Spin-3/2 Ising model on the triangular lattice, with J₁, J₂, J₃ and D

The infinite triangular lattice consists of the integer points (x, y), with metric R² = x² + xy + y². Each site has a doubled spin S = ±1 or ±3, and H = Σ J SᵢSⱼ + Σ D Sᵢ², counting each pair once, with couplings labelled by symmetry class.

class | R² | example | pairs per site
1 | 1 | (0,0) to (1,0) | 3
2 | 3 | (0,0) to (1,1) | 3
3 | 4 | (0,0) to (2,0) | 3

Bound the ground-state energy per site, E₀, for (J₁, J₂, J₃, D) = (−4, 3, 2, 11), (8, 3, −1, 15), (4, 1, 1, 7), (5, 1, 2, −1), (3, 2, 1, 5), (−5, 3, 5, 10) and (6, 7, 1, 9).

With spatial averages Q = ⟨S²⟩ and C = ⟨SᵢSⱼ⟩, the energy per site is E = 3J₁C₁ + 3J₂C₂ + 3J₃C₃ + DQ. An inequality that holds in every state of a small cluster can be averaged over all the cluster's symmetry images. That makes it a linear constraint on these moments in any configuration, periodic or not. Below, a, b, c, … are the values on a cluster's sites, in order, and brackets give the classes of their pairs. Each step adds a constraint that the last optimum violates, and minimizes E again. The steps were picked from a wider search, with the final certificate known.

For (−4, 3, 2, 11), E = 11Q − 12C₁ + 9C₂ + 6C₃. Term by term, E ≥ −232 at the moments (Q, C₁, C₂, C₃) = (1, 9, −9, −9).
On the pair a (0,0), b (1,1) [in class 2], ⟨(a+b)²⟩ = 2Q + 2C₂, so L₁ = Q + C₂ ≥ 0. It was −8 at the last optimum; now linear programming gives E ≥ −160 at (1, 9, −1, −9).
On (0,0), (2,0) [in class 3], ⟨(a+b)²⟩ = 2Q + 2C₃, so L₂ = Q + C₃ ≥ 0. It was −8; now E ≥ −144 at (9, 9, −9, −9).
On the straight row a (0,0), b (1,0), c (2,0) [ab, bc in class 1; ac in 3], ⟨(a−b+c)²⟩ = 3Q − 4C₁ + 2C₃ ≥ 1, as the sum is odd, so L₃ = −1 + 3Q − 4C₁ + 2C₃ ≥ 0. It was −28; now E ≥ −60 at (9, 9, −9, 5).
On (2,0), (0,1), (1,2) [all pairs in class 2], (a+b+c)² ≥ 1 gives L₄ = −1 + 3Q + 6C₂ ≥ 0. It was −28; now E ≥ −18 at (9, 9, −13/3, 5).
On the sites of L₃, −ab + ac − bc ≥ −9 in all 4³ states, so L₅ = 9 − 2C₁ + C₃ ≥ 0. It was −4; now E ≥ −34/3 at (19/3, 9, −3, 9).
On the centred triangle a (1,−1), b (−1,0), c (0,0), d (0,1) [ac, bc, cd in 1; ab, ad, bd in 2], ⟨(a+b−c+d)²⟩ = 4Q − 6C₁ + 6C₂, so L₆ = 2Q − 3C₁ + 3C₂ ≥ 0. It was −70/3; now E ≥ −31/3 at (19/3, 4/3, −26/9, −19/3).
On (0,0), (2,0), (0,2) [all pairs in class 3], (a+b+c)² ≥ 1 gives L₇ = −1 + 3Q + 6C₃ ≥ 0. It was −20; now E ≥ 2 at (1, 1/3, −1/3, −1/3).
The certificate is E − 2 = (3/4)L₃ + 3L₆ + (3/4)L₇ + (1/2)(−1 + Q), in which no term is negative. From above, a search of periodic cells suggests S = −1 where y ≡ 0, 1 mod 4; otherwise S = +1 (4-site cell). Per cell SᵢSⱼ sums to 4 over 12, −4 over 12 and −4 over 12 pairs, which matches the optimum, so E₀ = 2.
Relative to the ordering energy (a uniformly random configuration’s energy minus this one’s), 55 − 2 = 53, the gap went 442%, 306%, 275%, 117%, 38%, 25%, 23%, 0, and dropping one constraint reopens it to 23% (L₃), 25% (L₆) or 23% (L₇). For general couplings the multipliers are (−3J₁ − 3J₂)/4 on L₃, J₂ on L₆, (J₁ + J₂ + 2J₃)/4 on L₇ and (3J₁ − J₂ − 3J₃ + 2D)/2 on (−1 + Q). Varying J₃ alone, the proof holds for 1/2 ≤ J₃ ≤ 7/3.

For (8, 3, −1, 15), E = 15Q + 24C₁ + 9C₂ − 3C₃. With L₁ to L₇, E ≥ −231 at (1, −9, −1/3, 9).
On (0,0), (1,0) [in class 1], ⟨(a+b)²⟩ = 2Q + 2C₁, so L₈ = Q + C₁ ≥ 0. It was −8; now E ≥ −147 at (9, −9, −13/3, 9).
On (0,0), (1,0), (0,1) [all pairs in class 1], (a+b+c)² ≥ 1 gives L₉ = −1 + 3Q + 6C₁ ≥ 0. It was −28; now E ≥ −35 at (9, −13/3, −13/3, 9).
On the sites of L₄, ab + ac + bc ≥ −9 in all 4³ states, so L₁₀ = 3 + C₂ ≥ 0. It was −4/3; now E ≥ −31 at (19/3, −3, −3, 9).
On the sites of L₂, ⟨(a−b)²⟩ = 2Q − 2C₃, so L₁₁ = Q − C₃ ≥ 0. It was −8/3; now E ≥ −23 at (19/3, −3, −3, 19/3).
On the rhombus a (0,0), b (1,0), c (0,1), d (1,1) [ab, ac, bc, bd, cd in 1; ad in 2], ⟨(a+b+c+d)²⟩ = 4Q + 10C₁ + 2C₂, so L₁₂ = 2Q + 5C₁ + C₂ ≥ 0. It was −16/3; now E ≥ 1 at (1, −1/3, −1/3, 1).
The certificate is E − 1 = (7/10)L₄ + 3L₁₁ + (24/5)L₁₂ + (3/10)(−1 + Q). Take S = −1 where y ≡ 0 mod 2; otherwise S = +1 (2-site cell). Per cell SᵢSⱼ sums to −2 over 6, −2 over 6 and 6 over 6 pairs, which matches the optimum, so E₀ = 1.
Relative to the ordering energy, 75 − 1 = 74, the gap went 314%, 200%, 49%, 43%, 32%, 0, and dropping one constraint reopens it to 7.4% (L₄), 32% (L₁₁) or 32% (L₁₂). The simpler choice of S = +1 everywhere has moments (1, 1, 1, 1), so the certificate's nonzero terms are L₄ = 8 and L₁₂ = 8, and it lies (7/10)·8 + (24/5)·8 = 44 above the lower bound.

For (4, 1, 1, 7), E = 7Q + 12C₁ + 3C₂ + 3C₃. With L₁ to L₁₂, E ≥ 1 at (1, −1/3, −1/3, −1/3).
On a (0,0), b (1,0), c (2,0), d (0,1), e (1,1) [ab, ad, bc, bd, be, ce, de in 1; ae, cd in 2; ac in 3], ⟨(a+b+c+d+e)²⟩ = 5Q + 14C₁ + 4C₂ + 2C₃ ≥ 1, so L₁₃ = −1 + 5Q + 14C₁ + 4C₂ + 2C₃ ≥ 0. It was −8/3; now E ≥ 3 at (1, −1/3, 1/3, −1/3).
The certificate is E − 3 = (1/4)L₇ + (1/4)L₉ + (3/4)L₁₃ + (7/4)(−1 + Q). Take S = −1 where x − y ≡ 0, 1 mod 4; otherwise S = +1 (4-site cell). Per cell SᵢSⱼ sums to −4 over 12, 4 over 12 and −4 over 12 pairs, which matches the optimum, so E₀ = 3.
Relative to the ordering energy, 35 − 3 = 32, the gap went 6.3%, 0, and dropping one constraint reopens it to 3.1% (L₇), 2.1% (L₉) or 6.3% (L₁₃). As C₃ = −1/3 + (1/6)L₇ − (1/2)(−1 + Q), any configuration within ε of E₀ has −1/3 − (2/7)ε ≤ C₃ ≤ −1/3 + (2/3)ε.

For (5, 1, 2, −1), E = −Q + 15C₁ + 3C₂ + 6C₃. With L₁ to L₁₃, E ≥ −81 at (9, −13/3, 19/3, −13/3).
On the sites of L₉, ab + ac + bc ≥ −9 in all 4³ states, so L₁₄ = 3 + C₁ ≥ 0. It was −4/3; now E ≥ −75 at (9, −3, 5/3, −13/3).
On the sites of L₇, ab + ac + bc ≥ −9 in all 4³ states, so L₁₅ = 3 + C₃ ≥ 0. It was −4/3; now E ≥ −69 at (9, −3, 1, −3).
On a (0,0), b (1,0), c (2,0), d (0,1), e (0,2), add these lines, whose means follow the arrows:
  ab + ad + bc + bd + de → 5C₁
  be + cd → 2C₂
  ac + ae + ce → 3C₃
Over 4⁵ states the least sum is −18, so L₁₆ = 18 + 5C₁ + 2C₂ + 3C₃ ≥ 0. It was −4; now E ≥ −63 at (9, −3, 3, −3).
The certificate is E + 63 = (15/2)L₁₄ + (3/2)L₁₅ + (3/2)L₁₆ + (9 − Q). Take S = −3 where x − y ≡ 0, 1 mod 4; otherwise S = +3 (4-site cell). Per cell SᵢSⱼ sums to −36 over 12, 36 over 12 and −36 over 12 pairs, which matches the optimum, so E₀ = −63.
Relative to the ordering energy, −5 + 63 = 58, the gap went 31%, 21%, 10%, 0, and dropping one constraint reopens it to 17% (L₁₄), 3.4% (L₁₅) or 10% (L₁₆). For general couplings the multipliers are (6J₁ − 15J₂)/2 on L₁₄, (6J₃ − 9J₂)/2 on L₁₅, 3J₂/2 on L₁₆ and −D on (9 − Q). Varying J₂ alone, the proof holds for 0 ≤ J₂ ≤ 4/3. Below 0 the structure is beaten by S = −3 where x − y ≡ 0 mod 3; otherwise S = +3 (3-site √3×√3 cell), with moments (9, −3, 9, −3).

For (3, 2, 1, 5), E = 5Q + 9C₁ + 6C₂ + 3C₃. With L₁ to L₁₆, E ≥ −419/135 at (791/135, −113/135, −373/135, −373/135).
On the centred hexagon a (1,0), b (2,0), c (0,1), d (1,1), e (2,1), f (0,2), g (1,2) [ab, ac, ad, bd, be, cd, cf, de, df, dg, eg, fg in 1; ae, af, bc, bg, cg, ef in 2; ag, bf, ce in 3], ⟨(a+b+c+d+e+f+g)²⟩ = 7Q + 24C₁ + 12C₂ + 6C₃ ≥ 1, so L₁₇ = −1 + 7Q + 24C₁ + 12C₂ + 6C₃ ≥ 0. It was −4024/135; now E ≥ 2 at (1, 0, −1/3, −1/3).
The certificate is E − 2 = (1/4)L₄ + (1/8)L₇ + (3/8)L₁₇ + (5/4)(−1 + Q). Take S = −1 where 2x − y ≡ 0, 1, 3, 6 mod 8; otherwise S = +1 (8-site cell). Per cell SᵢSⱼ sums to 0 over 24, −8 over 24 and −8 over 24 pairs, which matches the optimum, so E₀ = 2.
Relative to the ordering energy, 25 − 2 = 23, the gap went 22%, 0, and dropping one constraint reopens it to 1.4% (L₄), 1.4% (L₇) or 22% (L₁₇). For general couplings the multipliers are (2J₂ − J₁)/4 on L₄, (4J₃ − J₁)/8 on L₇, J₁/8 on L₁₇ and (J₁ − 6J₂ − 6J₃ + 4D)/4 on (−1 + Q). Varying D alone, the proof holds for D ≥ 15/4.

For (−5, 3, 5, 10), E = 10Q − 15C₁ + 9C₂ + 15C₃. With L₁ to L₁₇, E ≥ −113/3 at (19/3, 3, −11/9, −3).
On a (0,0), b (1,0), c (2,0), d (0,1), e (1,1), f (0,2), add:
  8(a² + c² + f²) + b² + d² + e² → 27Q
  −2(bd + be + de) − 6(ab + ad + bc + ce + df + ef) → −42C₁
  16(ac + af + cf) → 48C₃
Over 4⁶ states the least sum is −63, so L₁₈ = 21 + 9Q − 14C₁ + 16C₃ ≥ 0. It was −12; now E ≥ −683/21 at (19/3, 15/7, −131/63, −3).
On the centred hexagon a (1,0), b (2,0), c (0,1), d (1,1), e (2,1), f (0,2), g (1,2), add:
  16d² + 3(a² + b² + c² + e² + f² + g²) → 34Q
  6(ab + ac + be + cf + eg + fg) − 14(ad + bd + cd + de + df + dg) → −48C₁
  6(ae + af + bc + bg + cg + ef) → 36C₂
  6(ag + bf + ce) → 18C₃
Over 4⁷ states the least sum is 0, so L₁₉ = 17Q − 24C₁ + 18C₂ + 9C₃ ≥ 0. It was −172/21; now E ≥ −29 at (23/3, 3, −47/27, −3).
On the sites of L₁₉, add:
  18d² + 3(a² + b² + c² + e² + f² + g²) → 36Q
  6(ab + ac + be + cf + eg + fg) − 18(ad + bd + cd + de + df + dg) → −72C₁
  6(ae + af + bc + bg + cg + ef) → 36C₂
  10(ag + bf + ce) → 30C₃
Over 4⁷ states the least sum is −90, so L₂₀ = 15 + 6Q − 12C₁ + 6C₂ + 5C₃ ≥ 0. It was −4/9; now E ≥ −1359/47 at (351/47, 135/47, −81/47, −3).
The certificate is E + 1359/47 = (711/94)L₁₅ + (15/94)L₁₈ + (41/94)L₁₉ + (9/47)L₂₀. Take S = −3 where y ≡ 0, 1 mod 4; otherwise S = +3 (4-site cell). Per cell SᵢSⱼ sums to 36 over 12, −36 over 12 and −36 over 12 pairs, and the moments are (9, 3, −3, −3), so −1359/47 ≤ E₀ ≤ −27. The gap, (15/94)·12 = 90/47, comes from L₁₈ = 12. The search did not close it.
Relative to the ordering energy, 50 + 27 = 77, the gap went 14%, 7.2%, 2.6%, 2.5%, and dropping one constraint widens it to 14% (L₁₅), 4.3% (L₁₈), 6.9% (L₁₉) or 2.6% (L₂₀). The simpler choice of S = +1 everywhere has moments (1, 1, 1, 1), so the certificate's nonzero terms are L₁₅ = 4, L₁₈ = 32, L₁₉ = 20 and L₂₀ = 20, and it lies (711/94)·4 + (15/94)·32 + (41/94)·20 + (9/47)·20 = 2252/47 above the lower bound.

For (6, 7, 1, 9), E = 9Q + 18C₁ + 21C₂ + 3C₃. With L₁ to L₂₀, E ≥ −21 at (19/3, −17/9, −3, 19/3).
On the centred triangle a (1,−1), b (−1,0), c (0,0), d (0,1), add:
  3(a² + b² + d²) + c² → 10Q
  4(ac + bc + cd) → 12C₁
  6(ab + ad + bd) → 18C₂
Over 4⁴ states the least sum is 0, so L₂₁ = 5Q + 6C₁ + 9C₂ ≥ 0. It was −20/3; now E ≥ −43/3 at (19/3, −7/9, −3, 17/9).
On a cluster of 6 sites, optimized weights (not listed), checked on all 4⁶ states, give L₂₂ = 153 + 33Q + 12C₁ + 114C₂ − 8C₃ ≥ 0. It was −40/9; now E ≥ −237/17 at (121/17, −73/51, −3, 61/17).
The certificate is E + 237/17 = (6/17)L₁₀ + (21/34)L₁₇ + (6/17)L₂₁ + (3/34)L₂₂. Take S = −1 where 8x − y ≡ 0, 3, 15, 20, 28, 35 mod 40; S = +1 for 4, 16, 19, 24, 31, 39; S = −3 for 1, 6, 9, 11, 12, 14, 17, 22, 25, 27, 30, 33, 36, 38; otherwise S = +3 (40-site cell). Per cell SᵢSⱼ sums to −112 over 120, −344 over 120 and 232 over 120 pairs, and the moments are (33/5, −14/15, −43/15, 29/15), so −237/17 ≤ E₀ ≤ −59/5. The gap, (6/17)·(2/15) + (6/17)·(8/5) + (3/34)·(52/3) = 182/85, comes from L₁₀ = 2/15, L₂₁ = 8/5 and L₂₂ = 52/3. The search did not close it.
Relative to the ordering energy, 45 + 59/5 = 284/5, the gap went 16%, 4.5%, 3.8%, and dropping one constraint widens it to 3.9% (L₁₀), 31% (L₁₇), 6.3% (L₂₁) or 4.5% (L₂₂). The simpler choice of S = −3 where y ≡ 0, 3 mod 8; S = +3 for 4, 7; S = −1 for 5, 6; otherwise S = +1 (8-site cell) has moments (5, −2/3, −7/3, 5/3), so the certificate's nonzero terms are L₁₀ = 2/3 and L₂₂ = 92/3, and it lies (6/17)·(2/3) + (3/34)·(92/3) = 50/17 above the lower bound.

The searches whose results were kept took 5 s.